The mean radius and kinetic energy of an exciton in Haken's polaron potential, for l = 1

One particle moves in the 3D continuum with H = −½∇² + V, where V = −1/r − exp(−r)/(6r) − exp(−2r)/(6r). Its lowest state with angular momentum l = 1 is ψ, with energy E₀. Enclose the mean radius ⟨r⟩ and the kinetic energy ⟨T⟩, using trial functions that are r exp(−κr) times a polynomial of n terms. Bounds are rounded outwards. Widths are taken from the printed bounds; other table entries, intermediate steps and diagnostics use unrounded values.

The bound τ is rounded up, except where it multiplies another number. The table's energies E and the margin after “within” are rounded up too.

The exponentials are at most 1, so V ≥ −4/(3r), and the second l = 1 level is at least that Coulomb problem's, β = −8/81.

Take the radial trial function φ = g = r exp(−r/2). Averages over the density g²r² are [rᵏ exp(−μr)] = (1/24)(k + 4)!/(1 + μ)^(k + 5). Hφ = hg, with h = −1/8 − exp(−r)/(6r) − exp(−2r)/(6r). So E = [h] = −1/8 − 1/384 − 1/1944 = −3985/31104 ≈ −0.12812, and [h²] = 1/64 + 1/1536 + 1/11664 + 1/7776 + 1/13824 + 1/54000 = 386807/23328000 ≈ 0.0165812, which before rounding leaves the variance σ² ≈ 0.00016686. By Temple and Eckart, φ's angle to ψ has tan θ ≤ τ = σ/(β − E) = 0.012918/0.029353 ≈ 0.4401.

A small angle alone does not bound an unbounded A. But expanding ⟨ψ|A|φ⟩ about either state shows that their means differ by at most τ(Δ + Δ_ψ), where Δ and Δ_ψ are the standard deviations of A in φ and ψ. For A = r, φ has ⟨A⟩ = 5 and ⟨A²⟩ = 30, so Δ = 2.236. The gap limits ψ's spread: Aψ's excited part has the energy ½⟨A′²⟩, so Δ_ψ² ≤ ⟨A′²⟩/(2(β − E)) ≤ 4.128². So ⟨A⟩ ≤ 5.000 + 0.4401×(2.236 + 4.128) ≈ 7.801. From below, A ≥ 0 is enough (Weinhold): ⟨A⟩ ≥ ⟨ψ|A|φ⟩²/5.000 ≥ (5.000 − 0.4401×2.236)²/(5.000(1 + τ²)) ≈ 2.702.

Take A = T. For l = 1, the kinetic energy T obeys T/2 − 4/(3r) ≥ −4/9, so T ≤ 2(H + 4/9). The error δ = φ − ψ cos θ has ‖δ‖² ≤ τ²/(1 + τ²) = 0.1623 and, by Temple, ⟨δ|H − E₀|δ⟩ = E − E₀ ≤ σ²/(β − E) = 0.0056848. So ⟨δ|T|δ⟩ ≤ 2(0.00568 + 0.162×0.3163) < 0.115. In φ, ⟨A⟩ = 1/8 = 0.125, and since √⟨A⟩ is a norm, cos θ √⟨A⟩ in ψ is within 0.338 of 0.3536. That gives [0.000, 0.571].

Each row takes the round κ with the least τ, in a range set by a numerical estimate of ⟨r⟩, with round coefficients up to n = 2 and Ritz vectors beyond, all evaluated in exact rationals. The times leave out the search:
n | κ | ms | E | σ | τ | ⟨r⟩ in φ | in ψ | ⟨T⟩ in φ | in ψ
1 | 1/2 | 0.7 | −0.128118 | 0.0129 | 0.441 | 5.000 | [2.70, 7.81] | 0.1250 | [0.000, 0.571]
2 | 1/2 | 2 | −0.128310 | 0.00993 | 0.336 | 4.783 | [3.10, 6.89] | 0.1363 | [0.010, 0.450]
3 | 2/3 | 4 | −0.128355 | 0.00284 | 0.0961 | 4.807 | [4.36, 5.41] | 0.1365 | [0.084, 0.204]
4 | no smaller τ found | – | – | – | – | – | – | – | –
6 | 3/4 | 7 | −0.128378 | 0.00131 | 0.0442 | 4.833 | [4.63, 5.12] | 0.1358 | [0.110, 0.165]
8 | 4/5 | 15 | −0.128378 | 0.000366 | 0.0124 | 4.833 | [4.77, 4.92] | 0.1358 | [0.128, 0.144]
12 | 4/5 | 30 | −0.128378 | 4.36×10⁻⁵ | 0.00148 | 4.833 | [4.827, 4.843] | 0.1358 | [0.1349, 0.1368]

The last intervals are 0.33% and 1.4% of their middles wide. Finite differences (uncertified) give ⟨r⟩ = 4.833 and ⟨T⟩ = 0.1358, and the rest of the spectrum from −0.0565, so β keeps 41% of the gap. The worked φ's true tan θ is 0.039, against 0.45. For ⟨r⟩, the true Δ_ψ is 2.19, against the last row's bound of 4.11.